Bazley's bounds for two particles on a sphere around a magnetic monopole, with dipolar repulsion

Two charged particles on a sphere that is pierced evenly by four flux quanta have H = ½(π₁² + π₂²) + V, with V = 30/r³ along the chord r, for unit radius. The π are kinetic momenta, every Landau level is kept, and there is no Zeeman term. E is the lowest level with total angular momentum 0, whose states are spatially symmetric.

Bounds are rounded outwards (lower ones down, upper ones up). Gaps come from the printed numbers.

Write the state as f(r) times the free state in the lowest Landau level. On f, H = 2 + K + V, and means ⟨…⟩ have the weight r⁹ on [0, 2]. Here Krᵏ = ¼k(k + 10) rᵏ − k(k + 8) rᵏ⁻², so Kr² = −20 + 6r² and Kr⁴ = −48r² + 14r⁴. ⟨Krᵏ⟩ = 0 and ⟨r⟩ = 20/11 give ⟨r⁻³⟩ = 5/28, ⟨r⁻¹⟩ = 5/9, ⟨r²⟩ = 10/3, ⟨r³⟩ = 80/13, ⟨r⁴⟩ = 80/7, ⟨r⁵⟩ = 64/3, ⟨r⁶⟩ = 40, ⟨r⁷⟩ = 1280/17, ⟨r⁸⟩ = 1280/9, ⟨r⁹⟩ = 5120/19 and ⟨r¹¹⟩ = 20480/21.

K has eigenfunctions f₀ = 1, f₁ = 1 − (3/10)r² and f₂ = 1 − (7/10)r² + (7/60)r⁴, at 0, 6 and 14, and ⟨f₁²⟩ = ⟨1 − (3/5)r² + (9/100)r⁴⟩ = 1 − 2 + 36/35 = 1/35 and ⟨f₂²⟩ = ⟨1 − (7/5)r² + (217/300)r⁴ − (49/300)r⁶ + (49/3600)r⁸⟩ = 1 − 14/3 + 124/15 − 98/15 + 784/405 = 1/405. If P projects on the first n, Schwarz's inequality gives Bazley's V ≥ P(PV⁻¹P)⁻¹P. K plus this smaller operator is an n × n matrix with all other levels untouched, so its levels are lower bounds. V⁻¹ = r³/30 needs
⟨f₀|r³|f₀⟩ = ⟨r³⟩ = 80/13
⟨f₀|r³|f₁⟩ = ⟨r³ − (3/10)r⁵⟩ = 80/13 − 32/5 = −16/65
⟨f₁|r³|f₁⟩ = ⟨r³ − (3/5)r⁵ + (9/100)r⁷⟩ = 80/13 − 64/5 + 576/85 = 144/1105
⟨f₀|r³|f₂⟩ = ⟨r³ − (7/10)r⁵ + (7/60)r⁷⟩ = 80/13 − 224/15 + 448/51 = 16/3315
⟨f₁|r³|f₂⟩ = ⟨r³ − r⁵ + (49/150)r⁷ − (7/200)r⁹⟩ = 80/13 − 64/3 + 6272/255 − 896/95 = −944/62985
⟨f₂|r³|f₂⟩ = ⟨r³ − (7/5)r⁵ + (217/300)r⁷ − (49/300)r⁹ + (49/3600)r¹¹⟩ = 80/13 − 448/15 + 13888/255 − 12544/285 + 1792/135 = 5648/566865.
Normalized, V⁻¹ ≈ [[0.2051, −0.04854, 0.003238], [−0.04854, 0.1520, −0.05948], [0.003238, −0.05948, 0.1345]], which is inverted before rounding.
n = 1 gives the level 30/(80/13) ≈ 4.875 < 6, so E − 2 ≥ 4.875.
For n = 2, inverting and adding K gives [[5.2734, 1.6837], [1.6837, 13.1150]], with lowest eigenvalue 9.1942 − √(3.9208² + 1.6837²) ≈ 4.927 < 14, so E − 2 ≥ 4.927.
For n = 3, inverting and adding K gives [[5.336, 1.999, 0.756], [1.999, 14.702, 3.800], [0.756, 3.800, 23.097]], with lowest eigenvalue 4.927 < 24, so E − 2 ≥ 4.927.

From above, ⟨1/r³ − (3/10)/r⟩ = 5/28 − 1/6 = 1/84 and ⟨1/r³ − (3/5)/r + (9/100)r⟩ = 5/28 − 1/3 + 9/55 = 41/4620 give the Ritz matrix [[5.357, 2.113], [2.113, 15.318]], with lowest eigenvalue 10.3375 − √(4.9805² + 2.113²) ≈ 4.927. Here are the bounds on E − 2, with gaps relative to V's shift of this level, about 4.93.
n | lower | upper | gap
1 | 4.875 | 5.358 | 9.8%
2 | 4.92720 | 4.92750 | 0.0061%
4 | 4.927284 | 4.927312 | 0.00057%
8 | 4.927298547 | 4.927298577 | 6.1×10⁻⁷%
16 | 4.92729856784 | 4.92729856785 | 2.0×10⁻¹⁰%
Altogether 6.92729856784 ≤ E ≤ 6.92729856785.